A sum of squares for a multi-spin Ising model in a transverse field on an infinite decorated chain of three sites per cell

Each site has a spin ½ with Pauli matrices X, Y, Z, and a string is a product of these. H is the sum of h over all shifts of the site numbers by multiples of 3. Enclose the ground-state energy per cell, e₀, for
  (a) h = 2Z₁Z₂Z₃ + 2Z₂Z₃Z₆ + Z₃Z₄Z₆ − 2X₁ − X₂ − 2X₃
  (b) h = −3Z₁Z₂Z₃ − Z₂Z₃Z₆ − 3Z₃Z₄Z₆ − 5X₁ − X₂ − 2X₃

Bounds are rounded outwards (lower ones down, upper ones up). Unless stated otherwise, percentages come from the rounded numbers as printed.

(a) Giving each term its own lowest eigenvalue, e₀ ≥ −10. The aim is to write the energy as a constant plus squares A†A, whose means cannot be negative. H is unchanged by shifts. Average the ground state over them, and write ≃ between operators that then have equal means. In A†A, two strings with real coefficients leave a cross term only if they commute, and a relative factor i reverses that. Take
  A₁ = 3 + Z₁Z₂Z₃ − 2X₁ − Z₁Z₆
    A₁² = 15 + 6Z₁Z₂Z₃ − 12X₁ − 6Z₁Z₆ − 2Z₂Z₃Z₆
  A₂ = 2 + 2X₅ − 5X₆ + 2iZ₂Z₃Y₆ + 2iZ₃Z₄Y₆
    A₂†A₂ = 41 + 8X₅ − 20X₆ − 20X₅X₆ + 20Z₂Z₃Z₆ + 20Z₃Z₄Z₆ + 8Z₂Z₄ ≃ 41 + 8X₂ − 20X₃ − 20X₂X₃ + 20Z₂Z₃Z₆ + 20Z₃Z₄Z₆ + 8Z₂Z₄
  A₃ = 6 + 12Z₂Z₃Z₆ − X₁ + 3iY₁Z₂Z₃ − 4iY₂Z₃Z₆ − 5iZ₂Y₃Z₆ + 4Z₁Z₆
    A₃†A₃ = 247 + 144Z₂Z₃Z₆ − 12X₁ + 48Z₁Z₆ − 96X₂ − 120X₃ + 102Z₁Z₂Z₃ + 40X₂X₃
  A₄ = 4 + 2Z₃Z₄Z₆ − 3X₄ − Z₂Z₄
    A₄² = 30 + 16Z₃Z₄Z₆ − 24X₄ − 8Z₂Z₄ − 4Z₂Z₃Z₆ ≃ 30 + 16Z₃Z₄Z₆ − 24X₁ − 8Z₂Z₄ − 4Z₂Z₃Z₆
Let W = 8A₁² + 2A₂†A₂ + A₃†A₃ + 2A₄², and compare it with the energy term by term:
operator | coefficient in W | in 80h
Z₁Z₂Z₃ | 8·6 + 102 = 150 | 160
Z₂Z₃Z₆ | 8·(−2) + 2·20 + 144 + 2·(−4) = 160 | 160
Z₃Z₄Z₆ | 2·20 + 2·16 = 72 | 80
X₁ | 8·(−12) − 12 + 2·(−24) = −156 | −160
X₂ | 2·8 − 96 = −80 | −80
X₃ | 2·(−20) − 120 = −160 | −160
Z₁Z₆ | 8·(−6) + 48 = 0 | 0
X₂X₃ | 2·(−20) + 40 = 0 | 0
Z₂Z₄ | 2·8 + 2·(−8) = 0 | 0
1 | 8·15 + 2·41 + 247 + 2·30 = 509 | 0
So 80h ≃ W − 509 + 10Z₁Z₂Z₃ + 8Z₃Z₄Z₆ − 4X₁. As ⟨W⟩ ≥ 0 and no string's mean exceeds 1 in size, e₀ ≥ (−509 − 10 − 8 − 4)/80 = −6.6375.

For an upper bound, take these blocks side by side (unnormalized, with Z = 1 on ↑), repeated every three sites:
  |↑⟩ + 3|↓⟩ on site 1, with ⟨X₁⟩ = 3/5, ⟨Z₁⟩ = −4/5
  |↑↓⟩ + |↓↑⟩ + 7|↓↓⟩ on sites 2 and 3, with ⟨X₂⟩ = ⟨X₃⟩ = 14/51, ⟨Z₃⟩ = −49/51, ⟨Z₂Z₃⟩ = 47/51
A term's mean is the product of its parts' means in the blocks. This gives ⟨h⟩ = 2·(−4/5)·(47/51) + 2·(47/51)·(−49/51) + (−49/51)·(−4/5)·(−49/51) − 2·(3/5) − 14/51 − 2·(14/51) ≤ −6.0073.

Hence −6.6375 ≤ e₀ ≤ −6.0073, a gap of 10% of the trial energy's depth below the spectrum's mean (at 0). A ring of 12 sites gives −6.108 (uncertified). Of the unrounded lower bound's slack in that ring, in shares rounded to add up, the squares in turn hold 11%, 32%, 29%, 10%, and the leftover terms 18%.

(b) Term by term, e₀ ≥ −15. Average as before. Take
  A₁ = X₃ − 9Z₄Z₅Z₆ + X₅ + 8iY₄Z₅Z₆ + 6Z₃Z₅
    A₁†A₁ = 183 − 18X₃Z₄Z₅Z₆ + 2X₃X₅ − 144X₄ − 108Z₃Z₄Z₆ + 16Y₄Y₅Z₆ ≃ 183 − 18X₃Z₄Z₅Z₆ + 2X₃X₅ − 144X₁ − 108Z₃Z₄Z₆ + 16Y₁Y₂Z₃
  A₂ = 4 − 3Z₂Z₃Z₆ − 3X₂ − 2Z₂Z₄
    A₂² = 38 − 24Z₂Z₃Z₆ − 24X₂ − 16Z₂Z₄ + 12Z₃Z₄Z₆
  A₃ = 9 − 9Z₁Z₂Z₃ − 2X₂ − 2X₃ + 6iY₁Z₂Z₃
    A₃†A₃ = 206 − 162Z₁Z₂Z₃ − 36X₂ − 36X₃ − 108X₁ + 8X₂X₃ − 24Y₁Y₂Z₃ − 24Y₁Z₂Y₃
  A₄ = 7 − 9X₃ − 2Z₄Z₅Z₆ − 2iY₁Z₂Z₃ − 3iZ₂Y₃Z₆ − 4iY₃Z₄Z₆
    A₄†A₄ = 163 − 126X₃ − 28Z₄Z₅Z₆ + 36X₃Z₄Z₅Z₆ + 36Y₁Z₂Y₃ − 54Z₂Z₃Z₆ − 72Z₃Z₄Z₆ + 24Z₂Z₄ ≃ 163 − 126X₃ − 28Z₁Z₂Z₃ + 36X₃Z₄Z₅Z₆ + 36Y₁Z₂Y₃ − 54Z₂Z₃Z₆ − 72Z₃Z₄Z₆ + 24Z₂Z₄
Let W = 4A₁†A₁ + 3A₂² + 3A₃†A₃ + 2A₄†A₄:
operator | in W | in 180h
Z₁Z₂Z₃ | 3·(−162) + 2·(−28) = −542 | −540
Z₂Z₃Z₆ | 3·(−24) + 2·(−54) = −180 | −180
Z₃Z₄Z₆ | 4·(−108) + 3·12 + 2·(−72) = −540 | −540
X₁ | 4·(−144) + 3·(−108) = −900 | −900
X₂ | 3·(−24) + 3·(−36) = −180 | −180
X₃ | 3·(−36) + 2·(−126) = −360 | −360
X₃Z₄Z₅Z₆ | 4·(−18) + 2·36 = 0 | 0
X₃X₅ | 4·2 = 8 | 0
Y₁Y₂Z₃ | 4·16 + 3·(−24) = −8 | 0
Z₂Z₄ | 3·(−16) + 2·24 = 0 | 0
X₂X₃ | 3·8 = 24 | 0
Y₁Z₂Y₃ | 3·(−24) + 2·36 = 0 | 0
1 | 4·183 + 3·38 + 3·206 + 2·163 = 1790 | 0
So 180h ≃ W − 1790 + 2Z₁Z₂Z₃ − 8X₃X₅ + 8Y₁Y₂Z₃ − 24X₂X₃. Thus e₀ ≥ (−1790 − 2 − 8 − 8 − 24)/180 = −458/45 ≥ −10.1778.

For an upper bound, take these blocks side by side, repeated every three sites:
  5|↑⟩ + 2|↓⟩ on site 1, with ⟨X₁⟩ = 20/29, ⟨Z₁⟩ = 21/29
  7|↑↑⟩ + |↑↓⟩ + |↓↑⟩ on sites 2 and 3, with ⟨X₂⟩ = ⟨X₃⟩ = 14/51, ⟨Z₃⟩ = 49/51, ⟨Z₂Z₃⟩ = 47/51
This gives ⟨h⟩ = −3·(21/29)·(47/51) − (47/51)·(49/51) − 3·(49/51)·(21/29)·(49/51) − 5·(20/29) − 14/51 − 2·(14/51) ≤ −9.1646.

Hence −10.1778 ≤ e₀ ≤ −9.1646, a gap of 11% of the trial energy's depth below the spectrum's mean (at 0). A ring of 12 sites gives −9.406. The squares hold 17%, 23%, 12%, 29%, and the leftover terms 19%.